Weighted Anderson clusters for the spin-½ Heisenberg zigzag ladder with unequal legs

Each cell n ∈ ℤ has spins aₙ and bₙ of length ½ (ħ = 1), and

H = Σₙ [aₙ·bₙ + bₙ·aₙ₊₁ − 0.25 aₙ·aₙ₊₁ + 1.5 bₙ·bₙ₊₁].

Bound the ground-state energy per cell, e, by sharing each coupling among its copies in a finite cluster, equally and then optimally.

Gaps come from the printed, rounded bounds.

If the translates of K add up to H, then e is at least K's lowest level. All bounds are verified and rounded outwards. On the consecutive sites a₁, b₁, a₂, b₂ (written a₁…b₂), equal shares give

K = (1/2) (a₁·b₁ + a₂·b₂) + b₁·a₂ − (1/4) a₁·a₂ + (3/2) b₁·b₂.

For total spin 1, with a₁ + b₁ and a₁ + b₁ + a₂ of lengths (0, ½), (1, ½) or (1, 3/2), the matrix is [[−1/4, 7√3/16, √6/4], [7√3/16, −1/24, −√2/12], [√6/4, −√2/12, −25/48]]. The sectors of K begin at −0.9375 for total spin 0 (2 multiplets), −1.3063 for 1 (3) and 0.8125 for 2 (1). So e ≥ −1.307.

The lowest multiplet has ⟨a₁·b₁⟩ = −0.20 and ⟨a₂·b₂⟩ = 0.20. To first order, moving part of a positive coupling to a copy with a higher mean raises the level. Optimizing and rounding gives

K = a₂·b₂ + b₁·a₂ − 0.25 a₁·a₂ + 1.5 b₁·b₂.

For total spin 1, with a₁ + b₁ and a₁ + b₁ + a₂ of lengths (0, ½), (1, ½) or (1, 3/2), the matrix is [[1/4, 7√3/16, √6/4], [7√3/16, −5/24, √2/12], [√6/4, √2/12, −41/48]]. The sectors of K begin at −0.9375 for total spin 0, −1.1875 for 1 and 0.8125 for 2. So e ≥ −1.1875.

Matrix-product states of bond dimension χ give e ≤ −0.794 (χ = 2), −0.845 (χ = 4), −0.855 (χ = 8) and −0.857 (χ = 16 to 48). For 12 of the 22 clusters tried, picked by their results, the table has the lower bound with equal shares, that level's total spin, and the bound with optimized shares. A gap is the distance to −0.857 as a fraction of |e| ≈ 0.857.

cluster | spins | states | equal shares | total spin | gap | optimized | gap | time
a₁…b₂ | 4 | 16 | −1.307 | 1 | 53% | −1.1875 | 39% | 0.02 s
b₁…b₃ | 5 | 32 | −1.036 | ½ | 21% | −0.948 | 11% | 0.01 s
a₁…b₃ | 6 | 64 | −1.109 | 1 | 29% | −0.943 | 10% | 0.02 s
b₁…b₄ | 7 | 128 | −0.957 | ½ | 12% | −0.909 | 6.1% | 0.03 s
a₁…b₄ | 8 | 256 | −1.028 | 1 | 20% | −0.90401 | 5.5% | 0.2 s
b₁…b₅ | 9 | 512 | −0.935 | 3/2 | 9.1% | −0.892 | 4.1% | 0.2 s
a₁…b₅ | 10 | 1024 | −0.980 | 1 | 14% | −0.890 | 3.9% | 0.7 s
b₁…b₆ | 11 | 2048 | −0.927 | 3/2 | 8.2% | −0.883 | 3.0% | 1 s
a₁…b₆ | 12 | 4096 | −0.959 | 2 | 12% | −0.882 | 2.9% | 7 s
a₁…a₇ | 13 | 8192 | −0.978 | 3/2 | 14% | −0.881 | 2.8% | 11 s
b₁…b₇ | 13 | 8192 | −0.914 | 3/2 | 6.7% | −0.875 | 2.1% | 4 s
a₁…b₇ | 14 | 16384 | −0.946 | 2 | 10% | −0.875 | 2.1% | 13 s

So −0.875 ≤ e ≤ −0.857. The lower bound comes from the row b₁…b₇, by a separate certificate that is not printed. Optimized, b₁…b₄ already beats the −0.914 of 13 spins with equal shares. The cluster a₁…a₇, which cuts b₀·a₁, a₀·a₁, b₀·b₁ on the left and a₇·b₇, a₇·a₈, b₆·b₇ on the right, leaves an optimized gap of 0.024, which is 1.3 times the 0.018 of b₁…b₇, which cuts a₁·b₁, a₁·a₂, b₀·b₁ on the left and b₇·a₈, a₇·a₈, b₇·b₈ on the right. On b₁…b₆ optimizing gains 0.044. With the rest kept equal, reweighting aₙ·bₙ and bₙ·aₙ₊₁ alone recovers 66% of the unrounded gain; aₙ·aₙ₊₁ alone, 0.2%; bₙ·bₙ₊₁ alone, 33% (separate gains need not add up).

On a₁…b₇, the rounded shares below, listed from left to right, prove e ≥ −0.877. This cluster's −0.875 in the table above uses the shares before rounding. At the optimum, some state of the lowest level gives all copies of a term one mean. The means are uncertified.

term | copies' means at equal shares | new shares | common mean at the optimum | trial state
aₙ·bₙ | −0.55, −0.10, 0.06, −0.17, −0.17, 0.07, −0.14 | 0, 0.1, 0.2, 0.26, 0.25, 0.15, 0.04 | −0.157 | −0.164
bₙ·aₙ₊₁ | −0.30, −0.33, −0.04, −0.22, −0.43, 0.03 | 0.06, 0.16, 0.25, 0.26, 0.19, 0.08 | −0.163 | −0.164
aₙ·aₙ₊₁ | 0.19, 0.17, 0.21, 0.23, 0.17, 0.21 | −0.02, −0.02, −0.06, −0.08, −0.05, −0.02 | 0.214 | 0.209
bₙ·bₙ₊₁ | −0.21, −0.40, −0.44, −0.20, −0.29, −0.62 | 0.1, 0.28, 0.39, 0.39, 0.25, 0.09 | −0.334 | −0.318

Periodic rings have the uncertified energies per cell −0.8595 for 6 cells (inside [−0.875, −0.857]), −0.8569 for 7 (above) and −0.8592 for 8 (inside).

With coupling J on bₙ·bₙ₊₁, the cluster a₁…b₂ has these rounded best shares. The upper bounds use χ ≤ 16.

J | equal-share bound | shares of aₙ·bₙ | e ≥ | e ≤
0.375 | −0.96875 | 0.5, 0.5 | −0.96875 | −0.863
0.75 | −0.911 | 0, 1 | −0.875 | −0.801
2.25 | −1.821 | 0, 1 | −1.75 | −1.135
3 | −2.363 | 0, 1 | −2.3125 | −1.445